An off-centre donor in a parabolic wire

The confinement has ω_x = 0.25 and ω_y = 0.25. In effective atomic units and without spin, H = ½p² + 0.03125(x − 0.5)² + 0.03125y² − 1/r. Enclose E, the lowest level with odd parity under y → −y and odd parity under z → −z, in the 3D continuum.

Bounds, including intermediate ones, are rounded outwards (lower ones down, upper ones up). Gaps and percentages come from the printed numbers.

Expanded, H = H₀ − 1/r with H₀ = ½p² + 0.03125ρ² − 0.03125x + 0.0078125, where ρ² = x² + y². Its normal modes have Ω = 0.25 along x; Ω = 0.25 along y, with one quantum of 0.25 for the odd parity, and motion along z is free. So its spectrum in the sector starts at E₀ = 0.5.

Dropping the harmonic terms leaves the Coulomb level n = 3, so E ≥ −1/18. Giving 0.205p² to the attraction puts its level n = 3 at −(1/18)/0.41. Then H₀ − 0.205p² starts at 0.5·√0.59 ≥ 0.3840. Together, E ≥ 0.2484. From above, the trial function r² e^(−λr) with nℓ, abs(m) = 3d, 1 has ⟨H⟩ = 0.5λ² − (1/3)λ + 0.0078125 + 0.25/λ², and λ = 0.94 gives E ≤ 0.4193.

To prove E ≥ ε, show that H − ε has no negative eigenvalue. For a share t of the kinetic energy, write H − ε = [t(p² + λ²)/2 − 1/r] + W. The bracket is diagonal in the Sturmians, which are Coulomb functions with the common exponent λ and ⟨1/r⟩ = 1. Its entries are tλn − 1, with n = radial nodes + ℓ + 1, so only the first few are negative. If W ≥ 0, then W ≥ WP(PWP)⁻¹PW for any projector P (Aronszajn), and with P on a few Sturmians that leaves a finite matrix. For one function φ, with w = ⟨s, Wφ⟩ on each Sturmian s, the determinant changes sign, so that one negative eigenvalue is lifted, if ⟨φ, Wφ⟩ + Σw²/(tλn − 1) < 0. Sturmians left out of a table have w = 0.

Take t = 0.28, λ = 1 and ε = 0.284. Then H₀ − 0.14p² starts at 0.5·√0.72 ≥ 0.42426. That is at least ε + tλ²/2 = 0.424, so W ≥ 0. For the single Sturmian φ with nℓ, abs(m) = 3d, 1,
  Wφ = [2.16/r − 0.7761875 + 0.03125ρ² − 0.03125x]φ.
The table has each operator's element between s and φ at λ = 1. By scaling, w is their sum with the weights −0.7761875, 0.03125 and −0.03125, plus 2.16 for s = φ.
s (nℓ, abs(m)) | overlap | ρ² | x | w | tλn − 1 | w²/(tλn − 1)
3d, 1 | 3 | 24 | 0 | 0.5814 | −0.16 | −2.113
4d, 1 | −√6/2 | −12√6 | 0 | 0.03207 | 0.12 | 0.008571
4f, 2 | 0 | 0 | −2√6 | 0.1531 | 0.12 | 0.1953
5d, 1 | 0 | 24√21/7 | 0 | 0.4910 | 0.4 | 0.6027
5f, 2 | 0 | 0 | √3 | −0.05413 | 0.4 | 0.007325
5g, 1 | 0 | −30√14/7 | 0 | −0.5011 | 0.4 | 0.6278
6d, 1 | 0 | −6√14/7 | 0 | −0.1002 | 0.68 | 0.01476
6g, 1 | 0 | 6√35/7 | 0 | 0.1585 | 0.68 | 0.03694
The last column and ⟨φ, Wφ⟩ = 0.5814 add up to −0.038 < 0. That lifts the bracket's only negative entry, so E ≥ 0.284.

Now P takes all Sturmians with n ≤ N. The upper bound is Rayleigh–Ritz's in the same shells, with its own λ, and both are checked in interval arithmetic.
N | functions | λ | t | lower | upper | gap/binding | seconds, given λ
3 | 1 | 1 | 0.28 | 0.284 | 0.420 | 0.80 | 0.01
4 | 3 | 1.3 | 0.19 | 0.288 | 0.393 | 0.62 | 0.02
5 | 7 | 1 | 0.25 | 0.304 | 0.351 | 0.28 | 0.01
7 | 22 | 1.2 | 0.18 | 0.3221 | 0.3359 | 0.081 | 0.02
9 | 50 | 1.2 | 0.175 | 0.3273 | 0.3315 | 0.025 | 0.04
12 | 125 | 1.2 | 0.17 | 0.32948 | 0.33038 | 0.0053 | 0.06
16 | 308 | 1.5 | 0.12 | 0.329984 | 0.330080 | 5.6e-4 | 0.3
19 | 525 | 1.5 | 0.12 | 0.330043 | 0.330057 | 8.2e-5 | 0.8
The binding energy obeys 0.169943 ≤ E₀ − E ≤ 0.169957, and relative gaps use its lower end. The earlier lower bounds fall short of the best upper one by 227% (free atom), 48% (shared kinetic energy) and 27% (one-function projection). For a host like InAs (mass 0.023, permittivity 15) the energy unit is 2.78 meV, so this level lies about 0.472 meV below E₀.

Keeping only the lowest angular momenta, at N = 16 and the same λ, with t searched afresh:
max ℓ | its weight in ψ at N = 19 (uncertified) | lower | upper
2 | 0.7744 | 0.264 | 0.391
3 | 0.0167 | 0.287 | 0.384
4 | 0.1628 | 0.312 | 0.345
5 | 0.0046 | 0.315 | 0.344
6 | 0.0319 | 0.3244 | 0.3343

The best Ritz function's moments (uncertified), with the first trial's in brackets, are ⟨1/r⟩ ≈ 0.245 (0.313), ⟨x²⟩ ≈ 1.99 (2.26), ⟨y²⟩ ≈ 5.44 (6.79), ⟨z²⟩ ≈ 17.2 (6.79) and ⟨x⟩ ≈ 0.411 (0).

Other levels, bounded the same way:
sector | level | lower | upper | level − E ≥ | ≤
even in y, even in z | 1 | −0.44056 | −0.44055 | −0.77062 | −0.77059
even in y, odd in z | 1 | 0.02788 | 0.02790 | −0.30218 | −0.30214
odd in y, even in z | 1 | 0.15406 | 0.15407 | −0.17600 | −0.17597

The sector's lowest level of H + gx is concave in g, and its slope is the mean ⟨x⟩. So the chords between lower bounds at ±g and E ≤ 0.330057 enclose that mean.
g | lower at g | lower at −g | mean ≥ | ≤
0.009 | 0.333211 | 0.325801 | 0.35 | 0.48
0.0009 | 0.330408 | 0.329668 | 0.390 | 0.433
0.00009 | 0.330080 | 0.330007 | 0.25 | 0.56